From density inequalities to an energy bound: W²⁰⁺

W²⁰⁺ (xenon-like tungsten) has 54 electrons and a fixed nucleus, with H = Σᵢ(−½∇ᵢ² − 74/rᵢ) + W (continuum, nonrelativistic, atomic units), where W sums 1/rᵢⱼ over 1431 pairs. A state with density ρ has kinetic energy T ≥ K∫ρ^(5/3) with K = 2.235 (Lieb–Thirring, with Frank, Hundertmark, Jex and Nam's constant), and ⟨W⟩ ≥ D(ρ) − C∫ρ^(4/3) with C = 1.68 (Lieb–Oxford), where D is the Hartree energy. Use them to bound W²⁰⁺'s lowest energy E.

Bounds are rounded outwards (lower ones down, upper ones up). Gaps and percentages come from the printed numbers.

The Hartree–Fock determinant [Kr] 4d¹⁰ 4f⁸ ⁷F gives E ≤ −15133. It has T = 15134 against K∫ρ^(5/3) = 11201, and a repulsion 285 below its Hartree energy against the allowance C∫ρ^(4/3) = 619 (ρ spherically averaged). So Lieb–Thirring gives away 3933, or 26% of T, and Lieb–Oxford 334.

Without W, Lieb–Thirring gives E ≥ −1.471 × 74² × 54^(1/3) ≥ −30447, where the exact shells give −74²(2/2 + 8/8 + 18/18 + 26/32) ≥ −20878. To keep W, use D(ρ) ≥ ∫Vρ − D(σ), which drops D(ρ − σ) ≥ 0. Here σ is a sum of Gaussians of charges q and radii a, with the potential V = Σq erf(r/a)/r. Then E ≥ 54μ − D(σ) + ∫min[Kρ^(5/3) − Cρ^(4/3) − (74/r − V + μ)ρ], minimized over ρ at each point. With (q, a) = (0.9, 0.007), (5.6, 0.033), (17.8, 0.11), (29.5, 0.3) and μ = −27, E ≥ −23359. That is still 2481 below the bare shells.

Instead, apply Lieb–Thirring only to a share ε of T, just to tame the concave term, and keep the rest exact. As f(ρ) = εKρ^(5/3) − Cρ^(4/3) ≥ −C²ρ/(4εK), that costs about εT + 54C²/(4εK) = 15134ε + 17.0/ε, which suggests ε ≈ 0.034. The full bound is best at ε = 0.033, which leaves 54 electrons in h = −0.4835∇² − 74/r + V − C²/(0.132K), a shift of about 9.57. Then (q, a) = (1.3, 0.012), (5.2, 0.046), (15.9, 0.13), (31.5, 0.39) gives D(σ) ≤ 5060.99 (the unrounded sum of self-energies near 56.2, 235, 776, 1015 and cross terms near 160, 179, 118, 677, 471, 1375) and, per electron, the lower bounds 1s² −2422.70, 2s² −417.88, 2p⁶ −400.59, 3s² −116.08, 3p⁶ −108.29, 3d¹⁰ −93.92, 4s² −44.24, 4p⁶ −41.02, 4d¹⁰ −35.23, 4f⁸ −27.72, so E ≥ −10814.46 − 5060.99 ≥ −15876.

A better line under f is a tangent to its convex envelope g, taken at the local value of σ: f(ρ) ≥ g(σ) + g′(σ)(ρ − σ). For ε = 0.046, g = f above ρ = (C/(2εK))³ = 545, where the determinant has about 13 electrons. Now h = −0.477∇² − 74/r + V + g′(σ), with (q, a) = (0.17, 0.0061), (1.2, 0.014), (5.3, 0.049), (15.8, 0.13), (31.6, 0.39). The tables give its terms at a few radii (adding V's parts as rounded), and then its filled levels beside the unscreened ones.

r | σ | V | g′(σ)
0.01 | 65400 | 17 + 83 + 120 + 137 + 91 = 448 | 188
0.02 | 18400 | 8 + 57 + 116 + 136 + 91 = 408 | 60.3
0.05 | 4060 | 3 + 24 + 90 + 131 + 91 = 339 | 7.87
0.1 | 930 | 2 + 12 + 53 + 114 + 89 = 270 | −5.54
0.2 | 195 | 0.8 + 6.0 + 26.5 + 76.7 + 84.0 = 194.0 | −6.86
0.5 | 18.5 | 0.3 + 2.4 + 10.6 + 31.6 + 58.8 = 103.7 | −6.86
1 | 0.133 | 0.2 + 1.2 + 5.3 + 15.8 + 31.6 = 54.1 | −6.86

subshell | electrons | −74²/(1.908n²) | determinant's orbital energy | level ≥
1s | 2 | −2870 | −2382 | −2341.48
2s | 2 | −718 | −413 | −408.47
2p | 6 | −718 | −396 | −393.79
3s | 2 | −319 | −111 | −112.70
3p | 6 | −319 | −104 | −105.70
3d | 10 | −319 | −89.1 | −92.38
4s | 2 | −179 | −37.9 | −41.38
4p | 6 | −179 | −34.5 | −38.37
4d | 10 | −179 | −28.3 | −32.76
4f | 8 | −179 | −20.6 | −25.28

With D(σ) ≤ 5079.11 (the unrounded sum of self-energies near 1.89, 41.0, 229, 766, 1021 and cross terms near 15.1, 20.6, 23.3, 15.5, 141, 164, 110, 680, 481, 1370) and ∫[σg′(σ) − g(σ)] ≤ 178.93, E ≥ −10488.86 − 5079.11 − 178.93 ≥ −15747. Other shares, with σ refitted, give:

ε | constant shift: E ≥ | tangent: E ≥ | gain
0.01 | −16707 | −16706 | 1
0.02 | −16008 | −15981 | 27
0.09 | −16510 | −15860 | 650
0.2 | −18650 | −16335 | 2315

Evaluating each step in the determinant splits the gap (uncertified):

step | constant, ε = 0.033 | tangent, ε = 0.046
Lieb–Oxford | 334 | 334
Lieb–Thirring on εT | 130 | 181
replacing f by a line | 267 | 90
D(ρ − σ) | 1 | 1
the rest (orbital relaxation, mesh and rounding) | 11 | 8

The pointwise, constant and tangent bounds miss the determinant by 54%, 4.9% and 4.1% of its energy. In the last, Lieb–Oxford causes 54% of the gap. The bound −15747 closes 89% of the bare shells' gap. Onsager's smearing, which needs no share of T, gives the best bound, E ≥ −15404. The pointwise, constant and tangent bounds took 0.9, 1 and 9 seconds, but the constant one started from the σ of Onsager's bound, which took 5.